A one-dimensional mixture of two Bose gases and one Fermi gas with contact repulsion

Spinless particles fill an infinite line, with ħ = 1, total density 1 and pair potentials λc δ(x − x′). We bound the ground-state energy per particle, E, at λ = 0.05, 0.1, 1 and 10.

Species | Density | Mass | c with A | c with B | c with C
A (boson) | 0.5 | 1 | 4 | 4 | 1
B (boson) | 0.3 | 1.25 | 4 | 6 | 4
C (fermion) | 0.2 | 0.5 | 1 | 4 | –

Bounds on E and e(γ) are rounded outwards (lower ones down, upper ones up). Gaps come from the printed numbers.

A Lieb–Liniger gas of density n, inverse mass μ and coupling g has the energy density μn³e(γ)/2, with γ = g/(μn). Here e rises from γ at weak coupling to π²/3, and is enclosed from its integral equation, at the unrounded γ. The lowest state of any symmetry is bosonic, so this is a lower bound for any set of species that share μ and g. Split H into such pieces, where the μ's of those that hold a species add to at most its 1/mass, and the g's of those that hold a pair to at most its λc. The pieces' energies add to a lower bound. Like fermions never meet, so their coupling counts as ∞.

λ | Piece | n | μ | g | γ | e(γ) ≥ | Energy
0.05 | ABC | 1 | 0.13 | 0.05 | 0.385 | 0.2928 | 0.01903
0.05 | AB | 0.8 | 0.57 | 0.15 | 0.329 | 0.2558 | 0.03733
0.05 | BC | 0.5 | 0.1 | 0.1 | 2.00 | 1.050 | 0.00656
0.05 | C | 0.2 | 1.77 | ∞ | ∞ | 3.289 | 0.02329
So E ≥ 0.0862. Unused coupling: BC 0.05.
0.1 | ABC | 1 | 0.16 | 0.1 | 0.625 | 0.4402 | 0.03522
0.1 | AB | 0.8 | 0.52 | 0.3 | 0.721 | 0.4944 | 0.06581
0.1 | BC | 0.5 | 0.12 | 0.2 | 3.33 | 1.435 | 0.01076
0.1 | C | 0.2 | 1.72 | ∞ | ∞ | 3.289 | 0.02263
So E ≥ 0.1344. Unused coupling: BC 0.1.
1 | ABC | 1 | 0.29 | 1 | 3.45 | 1.463 | 0.2121
1 | AB | 0.8 | 0.51 | 2.75 | 6.74 | 2.012 | 0.2627
1 | A | 0.5 | 0.2 | 0.25 | 2.50 | 1.211 | 0.0151
1 | C | 0.2 | 1.71 | ∞ | ∞ | 3.289 | 0.0225
So E ≥ 0.512. Unused coupling: AB 0.25, BB 2.25, BC 3.
10 | ABC | 1 | 0.8 | 9.64 | 12.1 | 2.437 | 0.975
10 | AC | 0.7 | 0.073 | 0.358 | 7.01 | 2.043 | 0.026
10 | A | 0.5 | 0.127 | 30.002 | 472 | 3.262 | 0.026
10 | C | 0.2 | 1.127 | ∞ | ∞ | 3.289 | 0.015
So E ≥ 1.04. Unused coupling: AB 30.36, AC 0.002, BB 50.36, BC 30.36.

From above, a group of species shares one Lieb–Liniger wavefunction, with μ averaged over its particles and g over its pairs. Groups that overlap are independent, and add the mean field λc n n′ for each two of their species. Separate domains divide the line; n is then the density inside one, and its energy is weighted by its share.

λ | Group | Domain (share) | n | μ | g | γ | e(γ) ≤ | Energy
0.05 | AB | 1 (1) | 0.8 | 0.925 | 0.2140625 | 0.289 | 0.2287 | 0.05416
0.05 | C | 1 (1) | 0.2 | 2 | ∞ | ∞ | 3.290 | 0.02632
Mean field adds 0.01700, so E ≤ 0.0975.
0.1 | AB | 1 (1) | 0.8 | 0.925 | 0.428125 | 0.579 | 0.4133 | 0.09787
0.1 | C | 1 (1) | 0.2 | 2 | ∞ | ∞ | 3.290 | 0.02632
Mean field adds 0.03400, so E ≤ 0.1582.
1 | A | 1 (0.66) | 25/33 | 1 | 4 | 5.28 | 1.814 | 0.2603
1 | C | 1 (0.66) | 10/33 | 2 | ∞ | ∞ | 3.290 | 0.0604
1 | B | 2 (0.34) | 15/17 | 0.8 | 6 | 8.50 | 2.193 | 0.2049
Mean field adds 0.1515, so E ≤ 0.678.
10 | AB | 1 (0.75) | 16/15 | 0.925 | 685/16 | 43.4 | 3.008 | 1.266
10 | C | 2 (0.25) | 0.8 | 2 | ∞ | ∞ | 3.290 | 0.421
So E ≤ 1.69.

Method | λ = 0.05 | λ = 0.1 | λ = 1 | λ = 10
E ≥, pieces of one species (0.08 s per λ) | 0.0534 | 0.0729 | 0.190 | 0.25
E ≥, pieces of up to two species (0.05 s) | 0.0807 | 0.1229 | 0.456 | 0.75
E ≥, pieces of up to three species (0.08 s) | 0.0862 | 0.1344 | 0.512 | 1.04
E ≤, all independent | 0.1005 | 0.1670 | 1.131 | 9.66
E ≤, one group | 1.8753 | 1.8753 | 1.876 | 1.88
E ≤, all apart | 0.2281 | 0.3373 | 1.084 | 1.69
E ≤, best grouping | 0.0975 | 0.1582 | 0.678 | 1.69
best gap/upper bound | 12% | 15% | 24% | 38%